Replacing the long-range repulsion in a 12-dot piece of the square lattice by a short-range lower bound

The dots, with one orbital each, lie on a square grid:

     1
 2   3   4   5   6
         7   8   9
        10  11  12

The 15 nearest-neighbour bonds are 2–3–4–5–6, 7–8–9, 10–11–12, 1–3, 4–7, 5–8, 6–9, 7–10, 8–11 and 9–12. The Hamiltonian is H = −t Σ hᵢⱼ + U Σ nᵢ↑nᵢ↓ + Σ Vᵢⱼnᵢnⱼ, where hᵢⱼ = Σσ (c†ᵢσ cⱼσ + h.c.) hops along a bond. Here t = 1 and U = 4, so energies are in units of t. The last sum has each pair of dots once. At r spacings apart, Vᵢⱼ is 1.6/r rounded to 0.01.

E₀ is the lowest energy of this finite extended Hubbard model with four electrons. How much of the repulsion can a short-range model keep, while staying below it as an operator?

Bounds are rounded outwards (lower ones down, upper ones up), and the uniform repulsion W is rounded down. Errors come from the printed numbers.

Up to one-body terms the repulsion is ½Σᵢⱼ Vᵢⱼnᵢnⱼ, with Vᵢᵢ = U. Some of its rows are:
dot 1: 4.00, 1.13, 1.60, 1.13, 0.72, 0.51, 0.72, 0.57, 0.44, 0.51, 0.44, 0.38
dot 2: 1.13, 4.00, 1.60, 0.80, 0.53, 0.40, 0.72, 0.51, 0.39, 0.57, 0.44, 0.36
dot 3: 1.60, 1.60, 4.00, 1.60, 0.80, 0.53, 1.13, 0.72, 0.51, 0.72, 0.57, 0.44
dot 4: 1.13, 0.80, 1.60, 4.00, 1.60, 0.80, 1.60, 1.13, 0.72, 0.80, 0.72, 0.57
dot 5: 0.72, 0.53, 0.80, 1.60, 4.00, 1.60, 1.13, 1.60, 1.13, 0.72, 0.80, 0.72
dot 6: 0.51, 0.40, 0.53, 0.80, 1.60, 4.00, 0.72, 1.13, 1.60, 0.57, 0.72, 0.80

Put xᵢ = nᵢ − ρᵢ, with ρ = (0.29, 0.41, 0.57, 0.4, 0.27, 0.21, 0.22, 0.33, 0.38, 0.17, 0.37, 0.38) rounded from the density of H's numerical ground state and adjusted so that Σxᵢ = 0; all eigenvalues below are on such neutral vectors. If V − W is positive semidefinite on them, dropping ½x·(V − W)x can only lower the energy. This is Onsager's argument, and it leaves the repulsion W and a one-body potential. The simpler model's ground state, tried in the full H, also gives an upper bound. A uniform on-site W can be as large as V's least eigenvalue, 1.650, whose charge pattern is (0.02, −0.03, 0.09, −0.30, 0.37, −0.23, 0.35, −0.50, 0.34, −0.23, 0.34, −0.22). With W = 1.64, the dropped term's mean in H's numerical ground state is spread over V's eigenvectors as follows.

eigenvalue v | ⟨x²⟩ along it | ½(v − 1.64)⟨x²⟩
1.650 | 0.3092 | 0.002
1.925 | 0.4027 | 0.057
2.064 | 0.2507 | 0.053
2.204 | 0.3711 | 0.105
2.540 | 0.2791 | 0.126
2.579 | 0.2851 | 0.134
2.818 | 0.2678 | 0.158
3.041 | 0.2521 | 0.177
4.140 | 0.1792 | 0.224
4.579 | 0.1642 | 0.241
6.223 | 0.0811 | 0.186

A small semidefinite program then chooses, for each of three ranges, a W that is positive semidefinite on neutral vectors and makes that mean nearly least, and V − W ⪰ 0 is checked exactly after rounding. The longest-ranged W is not shown. The table has each entry where some W isn't 0.

dot or pair | V | W on-site | W up to one bond
1 | 4.00 | 2.73 | 2.37
2 | 4.00 | 2.67 | 3.11
3 | 4.00 | 1.77 | 2.77
4 | 4.00 | 1.81 | 2.62
5 | 4.00 | 1.37 | 2.77
6 | 4.00 | 2.18 | 3.01
7 | 4.00 | 1.31 | 2.04
8 | 4.00 | 1.67 | 2.35
9 | 4.00 | 1.30 | 2.30
10 | 4.00 | 2.19 | 2.78
11 | 4.00 | 1.31 | 2.75
12 | 4.00 | 2.30 | 2.99
1–3 | 1.60 | 0 | 0.36
2–3 | 1.60 | 0 | 0.63
3–4 | 1.60 | 0 | 0.51
4–5 | 1.60 | 0 | 0.50
4–7 | 1.60 | 0 | 0.32
5–6 | 1.60 | 0 | 0.63
5–8 | 1.60 | 0 | 0.34
6–9 | 1.60 | 0 | 0.44
7–8 | 1.60 | 0 | 0.24
7–10 | 1.60 | 0 | 0.30
8–9 | 1.60 | 0 | 0.20
8–11 | 1.60 | 0 | 0.31
9–12 | 1.60 | 0 | 0.44
10–11 | 1.60 | 0 | 0.55
11–12 | 1.60 | 0 | 0.61

Each interacting model's energy is certified by Cholesky factorization in every spin sector, in about 2.0 s. The best determinant found, which breaks spin symmetry with |n↑ − n↓| up to 0.30, gives −2.999, which is 0.388 above the last row's upper bound. Errors are measured from that bound, as shares of this correlation energy.

W | largest eigenvalue of V − W | dropped term's mean in H's state | Σ⟨nᵢ↑nᵢ↓⟩ in the simpler model | E₀ ≥ | E₀ ≤ | lower bound's error
none (Hartree) | 6.22 | 3.792 | 0.59 | −7.788 | −0.457 | 1134%
uniform on-site | 4.58 | 1.463 | 0.21 | −4.954 | −3.250 | 404%
on-site | 4.23 | 1.134 | 0.20 | −4.620 | −3.242 | 318%
up to one bond | 2.75 | 0.404 | 0.16 | −3.815 | −3.360 | 110%
up to two bonds | 0.78 | 0.142 | 0.16 | −3.533 | −3.384 | 38%
all of V | 0.00 | 0.000 | 0.15 | −3.388 | −3.387 | –

Cutting V off in the fluctuations x, while keeping the one-body potential, isn't safe. Taking U alone or U and the bonds' Vᵢⱼ as W leaves least eigenvalues of −2.35 and −2.03 in V − W, and gives energies of about −1.573 and −2.969, both above E₀.